Pairing of 26 active spin-½ fermions in an evenly spaced ladder of 6-fold levels: quasi-spin bounds

The model keeps seven levels at ε = 0, 1, 2, 3, 4, 5, 6 (in model units), with room for Ω = 3, 3, 3, 3, 3, 3, 3 time-reversed pairs. All 26 spin-½ fermions are paired (seniority 0). With p_j pairs in level j, and S₊ = Σ S_j₊ creating a pair in any state,
H = 2 p₂ + 4 p₃ + 6 p₄ + 8 p₅ + 10 p₆ + 12 p₇ − G S₊S₋, G = 0.5.
Bound the lowest energy E in this sector.

Bounds are rounded outwards (lower ones down, upper ones up), and the terms that go into them to the safe side. Gaps come from the printed numbers, unless stated otherwise.

The levels are quasi-spins 3/2, 3/2, 3/2, 3/2, 3/2, 3/2, 3/2, with S_j₊S_j₋ = p_j(Ω_j − p_j + 1). The Fermi sea p = (3, 3, 3, 3, 1, 0, 0) gives E ≤ 44 − 0.5·(3·1 + 3·1 + 3·1 + 3·1 + 1·3) = 36.5. The total quasi-spin is ≤ 21/2, so its Casimir gives S₊S₋ ≤ 13·9 = 117 and E ≥ 44 − 0.5·117 = −14.5. The state φ that attains 117 fills each level to 13/21, and has energy (13/21)·126 − 58.5 ≤ 19.50.

Cauchy–Schwarz. Here the hole ordering S₊S₋ = S₋S₊ + 5 does better. With weights w = 0.11, 0.13, 0.14, 0.14, 0.14, 0.16, 0.18 of sum 1, S₋S₊ ≤ Σ S_j₋S_j₊/w_j, so H ≥ Σ f_j(p_j) − 2.5 with convex f_j:
f₁ = −(0.5/0.11)(p + 1)(3 − p), increments −4.55, 4.55, 13.64
f₂ = 2 p − (0.5/0.13)(p + 1)(3 − p), increments −1.85, 5.85, 13.54
f₃ = 4 p − (0.5/0.14)(p + 1)(3 − p), increments 0.43, 7.57, 14.71
f₄ = 6 p − (0.5/0.14)(p + 1)(3 − p), increments 2.43, 9.57, 16.71
f₅ = 8 p − (0.5/0.14)(p + 1)(3 − p), increments 4.43, 11.57, 18.71
f₆ = 10 p − (0.5/0.16)(p + 1)(3 − p), increments 6.88, 13.13, 19.38
f₇ = 12 p − (0.5/0.18)(p + 1)(3 − p), increments 9.22, 14.78, 20.33
The 13 smallest increments end at 13.13 (next: 13.54) and give p = (2, 2, 2, 2, 2, 2, 1), so E ≥ −13.637 − 7.539 − 2.715 + 1.285 + 5.285 + 10.625 + 0.888 − 2.5 ≥ −8.31.

Schur complement. The state φ draws 13 of 21 places without replacement, so its energy variance is (13·8/20)·[1092/21 − (126/21)²] ≤ 83.2. Orthogonal to φ the quasi-spin is ≤ 19/2, so S₊S₋ ≤ 12·8 and H ≥ 44 − 0.5·96 = −4. The lower root of (19.5 − E)(−4 − E) = 83.2 gives E ≥ −7.13.

Two-level pieces. Write H as a sum of six pieces, each with one step of the spectrum and a share of G, so that E is at least the sum of their minima. With q pairs above level k, a piece is tridiagonal in q, for two quasi-spins that Perron–Frobenius makes maximal.
k | piece | quasi-spins | q | lowest ≥
1 | 2 q − 0.02 S₊S₋ | 3/2, 9 | 10 to 13 | 18.088
2 | 2 q − 0.075 S₊S₋ | 3, 15/2 | 7 to 13 | 7.684
3 | 2 q − 0.105 S₊S₋ | 9/2, 6 | 4 to 12 | 0.397
4 | 2 q − 0.12 S₊S₋ | 6, 9/2 | 1 to 9 | −4.963
5 | 2 q − 0.11 S₊S₋ | 15/2, 3 | 0 to 6 | −7.393
6 | 2 q − 0.07 S₊S₋ | 9, 3/2 | 0 to 3 | −6.172
Piece 1 has diagonal (18.14, 20.16, 22.26, 24.44) and off-diagonal −0.02·(√264, √336, √234). Shifted by −18.088, its pivots are 0.0520, 0.0412, 0.912, 6.2 > 0.
Piece 2 has diagonal (8.825, 10.45, 12.375, 14.6, 17.125, 19.95, 23.075) and off-diagonal −0.075·(√384, √630, √720, √660, √480, √234). Shifted by −7.684, its pivots are 1.14, 0.873, 0.631, 0.501, 2.04, 10.9, 15 > 0.
Piece 6 has diagonal (−5.46, −4.09, −2.44, −0.51) and off-diagonal −0.07·(√234, √336, √264). Shifted by 6.172, its pivots are 0.712, 0.472, 0.241, 0.29 > 0.
Summing all six, E ≥ 7.64.

Barta. No off-diagonal element of H is positive, so E is at least the least local energy Hψ/ψ of any ψ > 0. With the amplitude Π x_j^p_j on each placement of the 13 pairs, Hψ/ψ = Σ 2ε_j p_j − G[13 + (Σ p_j/x_j)(Σ (Ω_j − p_j) x_j)]. For x = 1, 0.877, 0.765, 0.667, 0.536, 0.415, 0.362, the five lowest of the 1,554 fillings p and the highest are
(3, 3, 3, 3, 1, 0, 0): 44 − 0.5·(13 + 16.706·3.403) ≥ 9.07
(3, 3, 3, 0, 1, 3, 0): 56 − 0.5·(13 + 19.437·4.159) ≥ 9.08
(3, 3, 3, 1, 0, 3, 0): 54 − 0.5·(13 + 19.071·4.028) ≥ 9.09
(0, 1, 3, 0, 3, 3, 3): 104 − 0.5·(13 + 26.176·6.755) ≥ 9.09
(0, 0, 3, 1, 3, 3, 3): 108 − 0.5·(13 + 26.535·6.965) ≥ 9.09
(0, 2, 3, 3, 3, 0, 2): 82 − 0.5·(13 + 21.822·5.484) ≥ 15.66
So E ≥ 9.07.

The projected BCS state (S₁₊ + 0.85 S₂₊ + 0.72 S₃₊ + 0.59 S₄₊ + 0.48 S₅₊ + 0.39 S₆₊ + 0.32 S₇₊)¹³|0⟩/13! has a squared norm of about 0.588, the t¹³ coefficient of (1 + t)³ (1 + 0.7225 t)³ (1 + 0.5184 t)³ (1 + 0.3481 t)³ (1 + 0.2304 t)³ (1 + 0.1521 t)³ (1 + 0.1024 t)³. It has ⟨p⟩ ≈ 2.54, 2.39, 2.21, 1.94, 1.63, 1.30, 1.00 and, from unrounded values, Σ 2ε_j⟨p_j⟩ ≤ 63.2264 and ⟨S₊S₋⟩ ≥ 102.7993, so E ≤ 63.2264 − 0.5·102.7993 ≤ 11.827. Barta's least and greatest local energies Hψ/ψ for a converged ψ > 0 (1,554 components, 80 ms) give 11.815 ≤ E ≤ 11.816, with ⟨p⟩ ≈ 2.54, 2.40, 2.21, 1.95, 1.63, 1.29, 0.990. That upper bound is a gain of 24.684 on the sea, of which this projected state misses 0.045%.

The column G = 0.5 gives the gap from each lower bound above to 11.816, as a share of that gain. The other two use their own gains, and retuned, unrounded bounds.
method | G = 0.125 | G = 0.5 | G = 2 | time
Casimir | 1412% | 107% | 19% | <1 ms
Cauchy–Schwarz | 415% | 82% | 51% | 80 ms
Schur | 1393% | 77% | 2.3% | <1 ms
two-level pieces | 278% | 17% | 0.77% | 0.1 s
Barta | 197% | 11% | 0.49% | 60 ms